# Anderson's bound from overlapping clusters, with boundary terms: 7 electrons in 6 orbitals of NC···Cl···H with Cl 1.88 Å from C and 2.53 Å from H

The reacting complex NC···Cl···H, with Cl 1.88 Å from C and 2.53 Å from H, in a straight line. Bond lengths in Å: C–N 1.14. We keep 7 electrons in 6 atom-centred combinations of ROHF/cc-pVDZ orbitals of the doublet, and freeze the other 24. They are 1 = sp(Cl→C), 2 = sp(C→Cl), 3 = sp(N), 4 = p(C), 5 = p(N), 6 = s(H). Only the Coulomb integrals (pp|qq) and the larger exchange integrals (pq|pq) are kept, and the mean field of the others is included in h. Off-diagonal elements of h that are smaller than 40 millihartree are dropped.

H = Σ h_pq E_pq + ½ Σ (pq|rs) (E_pq E_rs − δ_qr E_ps), where E_pq = a†_p↑ a_q↑ + a†_p↓ a_q↓. It is defined by these rounded integrals, in units of 10 millihartree, with h_pq = h_qp and (pq|rs) = (qp|rs) = (rs|pq). Any others are zero.
h11 = −210, h22 = −272, h33 = −292, h44 = −247, h55 = −275, h66 = −125, h12 = −28, h16 = 5, h23 = 6, h45 = −21
(11|11) = 63, (11|22) = 41, (11|33) = 17, (11|44) = 31, (11|55) = 19, (11|66) = 20, (22|22) = 78, (22|33) = 28, (22|44) = 60, (22|55) = 32, (22|66) = 14, (33|33) = 77, (33|44) = 33, (33|55) = 66, (33|66) = 9, (44|44) = 64, (44|55) = 39, (44|66) = 12, (55|55) = 75, (55|66) = 10, (66|66) = 64
(24|24) = 7, (35|35) = 9

Proved bounds are rounded outwards, and the gaps between them come from the printed numbers. Means, estimates and other approximate numbers below are rounded one at a time, so a list of them can miss its exact total in the last digit, and one that shows as zero may just be small. The bounds and gains that are used to compare choices come from unrounded coefficients, so a proof with rounded ones can differ from them. Choices that are combined are tuned again together, so their gains do not simply add.

The aim is to bound the lowest energy E of 7 electrons from below. If H is a sum of terms H_c on small clusters, and each has the lowest level e_c, then every H_c − e_c is a sum of squares, and E ≥ Σ e_c. Let z1 = E_11 − 1 be the excess of electrons in orbital 1, S1 its spin, T12 = E_12 + E_21 a hop and P12 = (E_12² + E_21²)/2 a pair hop, and so on.

## A trial state

For an upper bound use a Gutzwiller state ψ. Start from the determinant with these molecular orbitals, given as unnormalized combinations of orbitals 1 to 6:
two electrons in each of (10, 10, 0, 0, 0, −1), (1, 0, 10, 0, 0, 0) and (0, 0, 0, 9, 10, 0)
one up electron in (0, 1, 0, 0, 0, 10)
Expand it in occupations of the original orbitals, and multiply each term by g_p for every doubly occupied p, with g = (0.8, 0.8, 0.9, 0.7, 0.7, 0.7).
Summing exactly over its determinants gives ⟨z⟩ ≈ (0.00, 0.01, 0.99, −0.07, 0.07, 0.00) and E ≤ −1138.10.

## Making H short-ranged

Choose a few clusters so that every hop and exchange integral lies in one, preferring those whose couplings are strong and share an orbital: A = {1, 2, 3}, B = {1, 2, 4}, C = {1, 2, 6} and D = {3, 4, 5}. We allow at most four clusters of three orbitals, and stop sooner if an extra one would add little in that respect.
In terms of the z, H has the constant −998, the linear terms −50.5 z1 − 61.5 z2 − 105 z3 − 43.5 z4 − 76 z5 − 28 z6, and the repulsion ½ Σ J_pq z_p z_q, with J_pq = (pp|qq) − ½ (pq|pq) for p ≠ q and J_pp = (pp|pp). An exchange integral also contributes (pq|pq)(P_pq − 2 S_p·S_q). The repulsion reaches beyond the clusters, so split it into a part that fits inside them and a long-ranged part W(z) that is a sum of squares when the charges add up to zero. The more is kept inside, the less is lost with W. Tuned numerically for clusters that share each term equally, and rounded, the part inside is
18.9 z1² + 14.1 z2² + 28.5 z3² + 4 z4² + 26.6 z5² + 11.9 z6² + 3.9 z1 z2 − 4.9 z1 z3 − 1.6 z1 z4 + 2 z1 z6 − 6.8 z2 z3 + 9.1 z2 z4 − 11.4 z2 z6 + 0.4 z3 z4 + 44.7 z3 z5 + 2.5 z4 z5
Exact elimination shows that the rest, W, is nonnegative for charges that add up to zero. So W(z − m) ≥ 0 for m = (0, 0, 1, −0.1, 0.1, 0), which is near ⟨z⟩ and has the same sum as z. Dropping that square leaves W(z) − W(z − m), which has at most a constant and terms that are linear in z. Since Σ z = 1, we can also take a tuned chemical potential μ = −14.6 from every linear term and put it in the constant, which matters because the number of electrons in a cluster is not fixed. Then
H ≥ −1021.044 − 15.36 z1 − 13.64 z2 − 71.98 z3 + 1.75 z4 − 46.07 z5 − 4.6 z6 + 18.9 z1² + 14.1 z2² + 28.5 z3² + 4 z4² + 26.6 z5² + 11.9 z6² + 3.9 z1 z2 − 4.9 z1 z3 − 1.6 z1 z4 + 2 z1 z6 − 6.8 z2 z3 + 9.1 z2 z4 − 11.4 z2 z6 + 0.4 z3 z4 + 44.7 z3 z5 + 2.5 z4 z5 − 28 T12 + 5 T16 + 6 T23 − 14 S2·S4 + 7 P24 − 18 S3·S5 + 9 P35 − 21 T45

## Equal shares

Divide each term about equally among the clusters that contain it:
HA = −5.1 z1 − 4.5 z2 − 36 z3 + 6.3 z1² + 4.7 z2² + 14.3 z3² + 1.3 z1 z2 − 9.3 T12 − 4.9 z1 z3 − 6.8 z2 z3 + 6 T23
HB = −5.1 z1 − 4.5 z2 + 0.9 z4 + 6.3 z1² + 4.7 z2² + 2 z4² + 1.3 z1 z2 − 9.3 T12 − 1.6 z1 z4 + 9.1 z2 z4 − 14 S2·S4 + 7 P24
HC = −5.16 z1 − 4.64 z2 − 4.6 z6 + 6.3 z1² + 4.7 z2² + 11.9 z6² + 1.3 z1 z2 − 9.4 T12 + 2 z1 z6 + 5 T16 − 11.4 z2 z6
HD = −35.98 z3 + 0.85 z4 − 46.07 z5 + 14.2 z3² + 2 z4² + 26.6 z5² + 0.4 z3 z4 + 44.7 z3 z5 − 18 S3·S5 + 9 P35 + 2.5 z4 z5 − 21 T45

| cluster | lowest level, rounded down, with its three best numbers of electrons |
| --- | --- |
| A | −37.34 with 4 (singlet); −36.67 with 5 (doublet); −30.7 with 6 (singlet) |
| B | −15.46 with 2 (singlet); −15.42 with 3 (doublet); −15.38 with 4 (singlet) |
| C | −15.64 with 3 (doublet); −15.6 with 4 (singlet); −10.27 with 5 (doublet) |
| D | −45.03 with 3 (doublet); −53.06 with 4 (singlet); −31.25 with 5 (doublet) |

So E ≥ −1021.044 − 37.34 − 15.46 − 15.64 − 53.06 = −1142.544.

## Where the clusters disagree

The bound can be low because we dropped a square, or because the separate ground states of the clusters fail to fit together into one state of all the electrons. To fit, they must at least agree about the orbitals that they share. We compare seven types of operator on those orbitals: charges, squared charges, products of charges, hops, spin couplings, pair hops and hops times charges, by which we mean (z_p + z_q) T_pq. Here are the means in those ground states, for up to three operators of each type, on which they differ most.

| operator | in each cluster | in ψ |
| --- | --- | --- |
| z1 | 0.02 in A, −0.36 in B, 0.02 in C | 0.00 |
| z2 | 0.02 in A, 0.32 in B, −0.01 in C | 0.01 |
| z4 | −0.96 in B, −0.01 in D | −0.07 |
| z1² | 0.38 in A, 0.49 in B, 0.38 in C | 0.39 |
| z2² | 0.38 in A, 0.49 in B, 0.36 in C | 0.39 |
| z4² | 1.00 in B, 0.36 in D | 0.33 |
| z1 z2 | −0.36 in A, −0.46 in B, −0.35 in C | −0.38 |
| T12 | 1.90 in A, 1.81 in B, 1.87 in C | 1.94 |
| S1·S2 | −0.45 in A, −0.38 in B, −0.44 in C | −0.45 |
| P12 | 0.36 in A, 0.33 in B, 0.35 in C | 0.38 |
| (z1 + z2) T12 | 0.04 in A, 0.00 in B, 0.00 in C | 0.01 |

Adding x times an operator to one cluster and taking it from another leaves the sum unchanged. To first order it raises the bound by x times the difference of the means, so it should be added where its mean is larger. But that holds only until another level of a cluster becomes its lowest, which can be almost at once, as tuning μ tends to leave two levels nearly tied. So the means are only a guide. Even operators that aren't in H can be moved.

Here is the bound when some types of operator may be moved in the best way, with μ and the split of the repulsion tuned again each time (computed, not proved). With exactly equal shares it is about −1142.43, and all the types together would give about −1139.94. To find which of them matter, add them one at a time, best first. Stop at four, or once all the rest would gain less than 1 millihartree or 8% of the remaining gap to the upper bound. Besides rounding, two things can make a proof fall short of these bounds: its tuning favours small coefficients, and leaves W a safety margin.

Alone: charges, −1141.66; squared charges, −1141.66; products of charges, −1142.41; hops, −1141.97; spin couplings, −1142.28; pair hops, −1142.36; hops times charges, −1142.29. Take the squared charges.

Adding next: charges, −1141.03; products of charges, −1140.83; hops, −1140.27; spin couplings, −1141.42; pair hops, −1140.45; hops times charges, −1141.61. Take the hops.

Adding next: charges, −1140.02; products of charges, −1140.22; spin couplings, −1140.20; pair hops, −1140.23; hops times charges, −1140.17. Take the charges.

## A second bound

Tuned again for that choice, and rounded, the part inside is
26.1 z1² + 20.7 z2² + 25.1 z3² + 13.7 z4² + 21.2 z5² + 36.2 z6² + 17.4 z1 z2 − 1.4 z1 z3 + 10 z1 z4 + 18.9 z1 z6 − 3.4 z2 z3 + 22.5 z2 z4 + 2.6 z3 z4 + 33.1 z3 z5 + 4.5 z4 z5
Exact elimination shows that the new W is also nonnegative for charges that add up to zero. With the same m, and μ = −14.2,
H ≥ −1025.401 − 18.1 z1 − 16.1 z2 − 64.2 z3 + 0.89 z4 − 33.59 z5 − 5 z6 + 26.1 z1² + 20.7 z2² + 25.1 z3² + 13.7 z4² + 21.2 z5² + 36.2 z6² + 17.4 z1 z2 − 1.4 z1 z3 + 10 z1 z4 + 18.9 z1 z6 − 3.4 z2 z3 + 22.5 z2 z4 + 2.6 z3 z4 + 33.1 z3 z5 + 4.5 z4 z5 − 28 T12 + 5 T16 + 6 T23 − 14 S2·S4 + 7 P24 − 18 S3·S5 + 9 P35 − 21 T45

Letting the squared charges, hops and charges move, and rounding, gives
HA = −1.6 z1 − 0.7 z2 − 27 z3 + 2.8 z1² + 3.1 z2² − 4.9 z3² + 5.8 z1 z2 − 1.4 z1 z3 − 3.4 z2 z3 + 6 T23
HB = −8.6 z1 − 7.9 z2 + 0.4 z4 + 12.4 z1² + 15.5 z2² + z4² + 5.8 z1 z2 − 20.6 T12 + 10 z1 z4 + 22.5 z2 z4 − 14 S2·S4 + 7 P24
HC = −7.9 z1 − 7.5 z2 − 5 z6 + 10.9 z1² + 2.1 z2² + 36.2 z6² + 5.8 z1 z2 − 7.4 T12 + 18.9 z1 z6 + 5 T16
HD = −37.2 z3 + 0.49 z4 − 33.59 z5 + 30 z3² + 12.7 z4² + 21.2 z5² + 2.6 z3 z4 + 33.1 z3 z5 − 18 S3·S5 + 9 P35 + 4.5 z4 z5 − 21 T45

| cluster | lowest level, rounded down, with its three best numbers of electrons |
| --- | --- |
| A | −27.46 with 3 (doublet); −32.92 with 4 (singlet); −32.96 with 5 (doublet) |
| B | −32.24 with 2 (singlet); −32.21 with 3 (doublet); −32.26 with 4 (singlet) |
| C | −12.41 with 3 (doublet); −12.41 with 4 (singlet); 2.28 with 5 (doublet) |
| D | −37.2 with 3 (doublet); −37.24 with 4 (singlet); −10.1 with 5 (doublet) |

So E ≥ −1025.401 − 32.96 − 32.26 − 12.41 − 37.24 = −1140.271.

The lower bound is at most 2.18 below the upper bound. Evaluating each nonnegative part in ψ shows where that slack lies.

| part | slack |
| --- | --- |
| the dropped square W(z − m) | 0.08 |
| cluster A, above its lowest level | 0.27 |
| cluster B, above its lowest level | 1.31 |
| cluster C, above its lowest level | 0.25 |
| cluster D, above its lowest level | 0.26 |
| rounding of the total and of the rows above | 0.01 |

## Result

So, rounding outwards, −1140.28 ≤ E ≤ −1138.10 is proved for this Hamiltonian. The window is 2.18 wide (about 22 millihartree). Diagonalizing in floating point gives E ≈ −1138.73, which isn't part of the proof.

# The same method for 8 electrons in 7 orbitals of cysteine with its C2–C3 bond stretched to 2.70 Å

Cysteine (C₃H₇NO₂S, SMILES SCC(N)C(=O)O, with its heavy atoms numbered from the left), with its C2–C3 bond stretched from 1.53 to 2.70 Å. Bond lengths in Å: C3–N 1.44; C2–H9 1.09. We keep 8 electrons in 7 atom-centred combinations of RHF/6-31G orbitals, and freeze the other 56. They are 1 = sp(C3→N), 2 = sp(N→C3), 3 = sp(C2→C3), 4 = sp(C3→C2), 5 = sp(C2→H9), 6 = s(H9), 7 = sp(N). Only the Coulomb integrals (pp|qq) and the larger exchange integrals (pq|pq) are kept, and the mean field of the others is included in h. Off-diagonal elements of h that are smaller than 30 millihartree are dropped.

H = Σ h_pq E_pq + ½ Σ (pq|rs) (E_pq E_rs − δ_qr E_ps), where E_pq = a†_p↑ a_q↑ + a†_p↓ a_q↓. It is defined by these rounded integrals, in units of 10 millihartree, with h_pq = h_qp and (pq|rs) = (qp|rs) = (rs|pq). Any others are zero.
h11 = −285, h22 = −324, h33 = −235, h44 = −260, h55 = −243, h66 = −192, h77 = −292, h12 = −47, h14 = −5, h17 = −5, h27 = −6, h34 = −10, h35 = −5, h47 = −4, h56 = −41
(11|11) = 80, (11|22) = 52, (11|33) = 22, (11|44) = 56, (11|55) = 18, (11|66) = 15, (11|77) = 38, (22|22) = 92, (22|33) = 18, (22|44) = 35, (22|55) = 15, (22|66) = 13, (22|77) = 65, (33|33) = 57, (33|44) = 27, (33|55) = 56, (33|66) = 34, (33|77) = 17, (44|44) = 60, (44|55) = 23, (44|66) = 18, (44|77) = 29, (55|55) = 81, (55|66) = 49, (55|77) = 15, (66|66) = 82, (66|77) = 12, (77|77) = 71
(14|14) = 5, (27|27) = 6, (35|35) = 6

The aim is to bound the lowest energy E of 8 electrons from below.

## A trial state

For an upper bound use a Gutzwiller state ψ. Start from the determinant with these molecular orbitals, given as unnormalized combinations of orbitals 1 to 7:
two electrons in each of (15, 20, −1, 0, 0, 0, 0), (1, 0, 20, 15, 0, −1, 0), (0, 0, 1, −1, 20, 20, 0) and (0, 0, −1, 1, 0, 0, 20)
Expand it in occupations of the original orbitals, and multiply each term by g_p for every doubly occupied p, with g = (1, 0.7, 0.35, 0.65, 1, 0.7, 0.7).
Summing exactly over its determinants gives ⟨z⟩ ≈ (−0.09, 0.09, 0.00, 0.01, 0.15, −0.15, 0.99) and E ≤ −1418.65.

## Making H short-ranged

Choose a few clusters so that every hop and exchange integral lies in one, preferring those whose couplings are strong and share an orbital: A = {1, 2, 4}, B = {1, 2, 7}, C = {1, 4, 7}, D = {3, 4, 5} and F = {3, 5, 6}. We allow at most five clusters of three orbitals, and stop sooner if an extra one would add little in that respect.
In terms of the z, H has the constant −1212.5, the linear terms −46.5 z1 − 83 z2 − 35.5 z3 − 44.5 z4 − 29.5 z5 − 10 z6 − 83.5 z7, and the repulsion ½ Σ J_pq z_p z_q, with J_pq = (pp|qq) − ½ (pq|pq) for p ≠ q and J_pp = (pp|pp). An exchange integral also contributes (pq|pq)(P_pq − 2 S_p·S_q). The repulsion reaches beyond the clusters, so split it into a part that fits inside them and a long-ranged part W(z) that is a sum of squares when the charges add up to zero. Tuned numerically for clusters that share each term equally, and rounded, the part inside is
1.6 z1² + 6.8 z2² + 3.1 z3² + 9.6 z4² + 0.7 z5² + 6.7 z6² + 16.4 z7² − 25.1 z1 z2 + 6.6 z1 z4 − 16.9 z1 z7 − 9.6 z2 z4 + 6.6 z2 z7 − 8.6 z3 z4 + 7.7 z3 z5 − 2.8 z3 z6 − 1.4 z4 z5 − 4.1 z4 z7 − 24.5 z5 z6
Exact elimination shows that the rest, W, is nonnegative for charges that add up to zero. So W(z − m) ≥ 0 for m = (−0.1, 0.1, 0, 0, 0.1, −0.1, 1), which is near ⟨z⟩ and has the same sum as z. Dropping that square leaves W(z) − W(z − m), which has at most a constant and terms that are linear in z. Since Σ z = 1, we can also take a tuned chemical potential μ = −13.4 from every linear term and put it in the constant, which matters because the number of electrons in a cluster is not fixed. Then
H ≥ −1245.351 + 22.13 z1 − 13.87 z2 − 4.65 z3 + 2.41 z4 − 0.79 z5 + 15.69 z6 − 31.55 z7 + 1.6 z1² + 6.8 z2² + 3.1 z3² + 9.6 z4² + 0.7 z5² + 6.7 z6² + 16.4 z7² − 25.1 z1 z2 + 6.6 z1 z4 − 16.9 z1 z7 − 9.6 z2 z4 + 6.6 z2 z7 − 8.6 z3 z4 + 7.7 z3 z5 − 2.8 z3 z6 − 1.4 z4 z5 − 4.1 z4 z7 − 24.5 z5 z6 − 47 T12 − 5 T14 − 10 S1·S4 + 5 P14 − 5 T17 − 6 T27 − 12 S2·S7 + 6 P27 − 10 T34 − 5 T35 − 12 S3·S5 + 6 P35 − 4 T47 − 41 T56

## Equal shares

Divide each term about equally among the clusters that contain it:
HA = 7.4 z1 − 6.9 z2 + 0.8 z4 + 0.5 z1² + 3.4 z2² + 3.2 z4² − 12.6 z1 z2 − 23.5 T12 + 3.3 z1 z4 − 2.5 T14 − 5 S1·S4 + 2.5 P14 − 9.6 z2 z4
HB = 7.4 z1 − 6.97 z2 − 15.8 z7 + 0.5 z1² + 3.4 z2² + 8.2 z7² − 12.5 z1 z2 − 23.5 T12 − 8.4 z1 z7 − 2.5 T17 + 6.6 z2 z7 − 6 T27 − 12 S2·S7 + 6 P27
HC = 7.33 z1 + 0.8 z4 − 15.75 z7 + 0.6 z1² + 3.2 z4² + 8.2 z7² + 3.3 z1 z4 − 2.5 T14 − 5 S1·S4 + 2.5 P14 − 8.5 z1 z7 − 2.5 T17 − 4.1 z4 z7 − 4 T47
HD = −2.3 z3 + 0.81 z4 − 0.4 z5 + 1.6 z3² + 3.2 z4² + 0.3 z5² − 8.6 z3 z4 − 10 T34 + 3.9 z3 z5 − 2.5 T35 − 6 S3·S5 + 3 P35 − 1.4 z4 z5
HF = −2.35 z3 − 0.39 z5 + 15.69 z6 + 1.5 z3² + 0.4 z5² + 6.7 z6² + 3.8 z3 z5 − 2.5 T35 − 6 S3·S5 + 3 P35 − 2.8 z3 z6 − 24.5 z5 z6 − 41 T56

| cluster | lowest level, rounded down, with its three best numbers of electrons |
| --- | --- |
| A | −37.5 with 2 (singlet); −41.26 with 3 (doublet); −41.28 with 4 (singlet) |
| B | −43.73 with 3 (doublet); −47.68 with 4 (singlet); −30.25 with 5 (doublet) |
| C | −11.66 with 2 (singlet); −11.64 with 3 (doublet); −11.66 with 4 (singlet) |
| D | −15.4 with 2 (singlet); −15.36 with 3 (doublet); −15.42 with 4 (singlet) |
| F | −66.33 with 2 (singlet); −69.02 with 3 (doublet); −69.09 with 4 (singlet) |

So E ≥ −1245.351 − 41.28 − 47.68 − 11.66 − 15.42 − 69.09 = −1430.481.

## Where the clusters disagree

The bound can be low because we dropped a square, or because the separate ground states of the clusters fail to fit together into one state of all the electrons. Here are the means in those ground states, for up to three operators of each type, on which they differ most.

| operator | in each cluster | in ψ |
| --- | --- | --- |
| z1 | −0.38 in A, 0.03 in B, −0.91 in C | −0.09 |
| z3 | −0.01 in D, 1.00 in F | 0.00 |
| z4 | 0.98 in A, −0.17 in C, 0.10 in D | 0.01 |
| z3² | 0.38 in D, 1.00 in F | 0.19 |
| z4² | 0.98 in A, 0.26 in C, 0.35 in D | 0.19 |
| z7² | 0.98 in B, 0.19 in C | 0.99 |
| S1·S2 | −0.35 in A, −0.43 in B | −0.44 |
| P12 | 0.34 in A, 0.41 in B | 0.41 |
| z1 z4 | −0.38 in A, 0.10 in C | 0.00 |
| T14 | 0.30 in A, 0.54 in C | 0.11 |
| P14 | −0.04 in A, 0.01 in C | 0.00 |
| (z1 + z4) T14 | 0.11 in A, −0.48 in C | −0.01 |
| z1 z7 | 0.03 in B, −0.10 in C | −0.09 |
| T17 | −0.22 in B, 0.48 in C | 0.00 |
| S1·S7 | −0.01 in B, −0.06 in C | 0.00 |
| (z1 + z7) T17 | −0.10 in B, −0.18 in C | 0.00 |
| z3 z5 | −0.08 in D, 0.08 in F | 0.00 |
| T35 | 0.50 in D, 0.11 in F | 0.12 |
| P35 | −0.09 in D, −0.01 in F | 0.00 |
| (z3 + z5) T35 | 0.36 in D, 0.07 in F | 0.01 |

Here is the bound when some types of operator may be moved in the best way, with μ and the split of the repulsion tuned again each time (computed, not proved). With exactly equal shares it is about −1430.38, and all the types together would give about −1420.88.

Alone: charges, −1427.26; squared charges, −1427.21; products of charges, −1428.22; hops, −1428.64; spin couplings, −1429.98; pair hops, −1430.11; hops times charges, −1430.18. Take the squared charges.

Adding next: charges, −1424.69; products of charges, −1425.23; hops, −1426.54; spin couplings, −1426.96; pair hops, −1426.86; hops times charges, −1426.72. Take the charges.

Adding next: products of charges, −1422.99; hops, −1423.89; spin couplings, −1424.48; pair hops, −1424.50; hops times charges, −1424.29. Take the products of charges.

Adding next: hops, −1422.01; spin couplings, −1422.76; pair hops, −1422.92; hops times charges, −1422.65. Take the hops.

## A second bound

Tuned again for that choice, and rounded, the part inside is
17.3 z1² + 25 z2² + 25.6 z3² + 6.3 z4² + 39.2 z5² + 43.3 z6² + 19.2 z7² + 8.8 z1 z2 + 10.3 z1 z4 − 4.2 z2 z4 + 26 z2 z7 + 0.5 z3 z4 + 50.4 z3 z5 + 36.5 z3 z6 − 8.9 z4 z7 + 50.6 z5 z6
Exact elimination shows that the new W is also nonnegative for charges that add up to zero. With the same m, and μ = −8.4,
H ≥ −1237.301 − 0.02 z1 − 38.52 z2 − 9.99 z3 + 1.9 z4 − 5.98 z5 + 10.5 z6 − 42.4 z7 + 17.3 z1² + 25 z2² + 25.6 z3² + 6.3 z4² + 39.2 z5² + 43.3 z6² + 19.2 z7² + 8.8 z1 z2 + 10.3 z1 z4 − 4.2 z2 z4 + 26 z2 z7 + 0.5 z3 z4 + 50.4 z3 z5 + 36.5 z3 z6 − 8.9 z4 z7 + 50.6 z5 z6 − 47 T12 − 5 T14 − 10 S1·S4 + 5 P14 − 5 T17 − 6 T27 − 12 S2·S7 + 6 P27 − 10 T34 − 5 T35 − 12 S3·S5 + 6 P35 − 4 T47 − 41 T56

Letting the squared charges, charges, products of charges and hops move, and rounding, gives
HA = −0.1 z1 − 7.6 z2 + 1.5 z4 + 13.2 z1² + 12.5 z2² + 1.4 z4² + 4.4 z1 z2 − 28.7 T12 + 11.3 z1 z4 − 4 T14 − 5 S1·S4 + 2.5 P14 − 4.2 z2 z4
HB = −2.5 z1 − 30.92 z2 − 32.4 z7 + 4.8 z1² + 12.5 z2² + 22.3 z7² + 4.4 z1 z2 − 18.3 T12 + 2.6 z1 z7 − 5.1 T17 + 26 z2 z7 − 6 T27 − 12 S2·S7 + 6 P27
HC = 2.58 z1 + 7.4 z4 − 10 z7 − 0.7 z1² + 1.3 z4² − 3.1 z7² − z1 z4 − T14 − 5 S1·S4 + 2.5 P14 − 2.6 z1 z7 + 0.1 T17 − 8.9 z4 z7 − 4 T47
HD = −8.6 z3 − 7 z4 + 25.5 z3² + 3.6 z4² − 0.3 z5² + 0.5 z3 z4 − 10 T34 + 4 z3 z5 − 1.3 T35 − 6 S3·S5 + 3 P35
HF = −1.39 z3 − 5.98 z5 + 10.5 z6 + 0.1 z3² + 39.5 z5² + 43.3 z6² + 46.4 z3 z5 − 3.7 T35 − 6 S3·S5 + 3 P35 + 36.5 z3 z6 + 50.6 z5 z6 − 41 T56

| cluster | lowest level, rounded down, with its three best numbers of electrons |
| --- | --- |
| A | −48.68 with 2 (singlet); −48.62 with 3 (doublet); −48.62 with 4 (singlet) |
| B | −41.24 with 3 (doublet); −41.24 with 4 (singlet); −22.31 with 5 (doublet) |
| C | −15.03 with 3 (doublet); −15.05 with 4 (singlet); −15.06 with 5 (doublet) |
| D | −10.85 with 2 (singlet); −10.86 with 3 (doublet); −10.84 with 4 (singlet) |
| F | −69.05 with 2 (singlet); −69.09 with 3 (doublet); −69.13 with 4 (singlet) |

So E ≥ −1237.301 − 48.68 − 41.24 − 15.06 − 10.86 − 69.13 = −1422.271.

The lower bound is at most 3.63 below the upper bound.

| part | slack |
| --- | --- |
| the dropped square W(z − m) | 0.51 |
| cluster A, above its lowest level | 0.54 |
| cluster B, above its lowest level | 0.36 |
| cluster C, above its lowest level | 1.25 |
| cluster D, above its lowest level | 0.51 |
| cluster F, above its lowest level | 0.43 |
| rounding of the total and of the rows above | 0.03 |

## Result

So, rounding outwards, −1422.28 ≤ E ≤ −1418.65 is proved for this Hamiltonian. The window is 3.63 wide (about 36 millihartree). Diagonalizing in floating point gives E ≈ −1419.48, which isn't part of the proof.